Density-matrix conditions for 1,4-dihydro-1,4-azaborine in the Hubbard model

The molecule is C₄H₆BN, with the SMILES B1C=CNC=C1. Its six heavy atoms, numbered in that order, have one π orbital each, and the six bonds are 1–2–3–4–5–6 and 1–6. The Hamiltonian is H = −t Σ hᵢⱼ + Σ εᵢnᵢ + U Σ nᵢ↑nᵢ↓, where hᵢⱼ = Σσ (c†ᵢσ cⱼσ + h.c.) hops along a bond. Here t = 1 and U = 4, so energies are in units of t. The site energy εᵢ is 3 on boron 1, −3.5 on nitrogen 4, and 0 elsewhere.

We bound E₀, the lowest energy of this finite lattice model with six π electrons and any spin, by minimizing ⟨H⟩ under conditions that every two-electron density matrix obeys. The dual solutions are verified in interval arithmetic.

Bounds are rounded outwards (lower ones down, upper ones up). Gaps, gains and their percentages come from the printed numbers.

The Hückel levels are −4.031, −1.037, −1, 0.963, 1 and 3.605, so six free electrons close a shell below a gap of 1.963. The best determinant found, which breaks spin symmetry with |n↑ − n↓| up to 0.72, gives E₀ ≤ −5.2713 and a Lanczos vector of spin 0 over 400 determinants gives E₀ ≤ −6.0501, a correlation energy of 0.7788.

Averaged over spin rotations and the symmetry (2↔6, 3↔5), the one- and two-electron density matrices have 204 distinct entries, which fix ⟨H⟩ and are tied by ⟨Σnᵢ⟩ = 6 and ⟨c†c(Σnᵢ − 6)⟩ = 0. Condition D asks for ⟨A†A⟩ ≥ 0 for every combination A of products cc, which gives blocks of 21 singlet and 15 triplet pairs. Alone, it lets all 15 electron pairs take the ground state of two electrons with the one-body terms divided by 5. That energy is at least −1.0822 for a singlet and −1.0136 for a triplet, so E₀ ≥ 15×(−1.0822) = −16.2330. This puts 4.40 electrons in one orbital.

Q does the same for c†c†, and G for c†c less a constant, with 36 charge and 36 spin operators. T1 and T2 ask for ⟨A†A + AA†⟩ ≥ 0 with A made of ccc or of c†cc, in which three-electron terms cancel; T2 has 216 spin-½ and 90 spin-3/2 operators. Symmetry splits the blocks further.

conditions | largest block | seconds | E₀ ≥ | gap/correlation energy
DQ | 13 | 0.1 | −6.799 | 96%
DG | 20 | 0.3 | −6.242 | 25%
DQG | 20 | 0.3 | −6.1165 | 8.5%
DQG + T1 | 36 | 0.6 | −6.0680 | 2.3%
DQG + T2 terms within a bond | 22 | 0.4 | −6.1165 | 8.5%
DQG + T2 terms on any two atoms | 52 | 0.6 | −6.0964 | 5.9%
DQG + T1 + T2 | 112 | 3.0 | −6.0564 | 0.81%

The optima found violate the missing conditions by these lowest eigenvalues, for A with a unit vector of coefficients over distinct products of spin orbitals.

optimum | Q (singlet, triplet) | G (charge, spin) | T1 (spin ½, 3/2) | T2 (spin ½, 3/2)
D | −1.9, −1.9 | −4.9, −8.8 | −2.0, −2.0 | −8.8, −8.8
DQ | imposed | −0.20, −0.20 | −0.11, −0.078 | −0.29, −0.23
DG | −0.065, −0.013 | imposed | −0.065, −0.017 | −0.067, −0.041
DQG | imposed | imposed | −0.015, −0.0067 | −0.021, −0.011
DQG + T1 | imposed | imposed | imposed | −0.0030, −0.0021

A most violated T2 operator at the DQG optimum has 3%, 56% and 41% of its weight on one, two and three atoms. Of the 0.0601 that T1 and T2 gain together, T1 alone brings 81% and T2 within bonds 0%. Taking one block out of DQG lowers its unrounded bound by 0.120 for D's singlets, 0.105 for G's spin block, 0.104 for Q's singlets, 0.033 for G's charge block, 0.004 for D's triplets and 0.002 for Q's triplets. Some of the uncertified optimal moments compare with the symmetry-averaged trial state's as follows.

moment | DQ | DQG | all five | trial state
⟨n₁⟩ | 0.435 | 0.341 | 0.305 | 0.300
⟨n₂⟩ | 1.018 | 1.022 | 1.023 | 1.022
⟨n₃⟩ | 0.962 | 0.956 | 0.956 | 0.957
⟨n₄⟩ | 1.605 | 1.703 | 1.737 | 1.742
⟨n₁↑n₁↓⟩ | 0.002 | 0.006 | 0.009 | 0.009
⟨n₂↑n₂↓⟩ | 0.097 | 0.130 | 0.133 | 0.133
⟨n₃↑n₃↓⟩ | 0.069 | 0.097 | 0.099 | 0.100
⟨n₄↑n₄↓⟩ | 0.606 | 0.707 | 0.744 | 0.749
⟨h₁₂⟩ | 0.914 | 0.824 | 0.785 | 0.781
⟨h₂₃⟩ | 1.330 | 1.319 | 1.352 | 1.357
⟨h₃₄⟩ | 0.880 | 0.782 | 0.742 | 0.738
⟨S₁·S₂⟩ | −0.236 | −0.112 | −0.089 | −0.087
⟨S₂·S₃⟩ | −0.586 | −0.436 | −0.456 | −0.460
⟨S₃·S₄⟩ | −0.222 | −0.100 | −0.079 | −0.076
natural occupation 2 | 1.844 | 1.836 | 1.833 | 1.832
natural occupation 3 | 1.844 | 1.778 | 1.781 | 1.782
natural occupation 4 | 0.156 | 0.215 | 0.214 | 0.212
natural occupation 5 | 0.156 | 0.169 | 0.170 | 0.170

As the electron number N varies, the first three rungs give these lower bounds.

N | best determinant | trial spin | E₀ ≤ | DQ | DG | DQG | last gap/correlation energy
4 | −7.027 | 1 | −7.327 | −7.677 | −7.484 | −7.422 | 32%
5 | −6.547 | 1/2 | −7.052 | −7.709 | −7.384 | −7.224 | 34%
6 | −5.2713 | 0 | −6.0501 | −6.799 | −6.242 | −6.1165 | 8.5%
7 | −2.804 | 1/2 | −3.315 | −4.007 | −3.736 | −3.487 | 34%
8 | 0.752 | 1 | 0.384 | −0.057 | −0.399 | 0.259 | 34%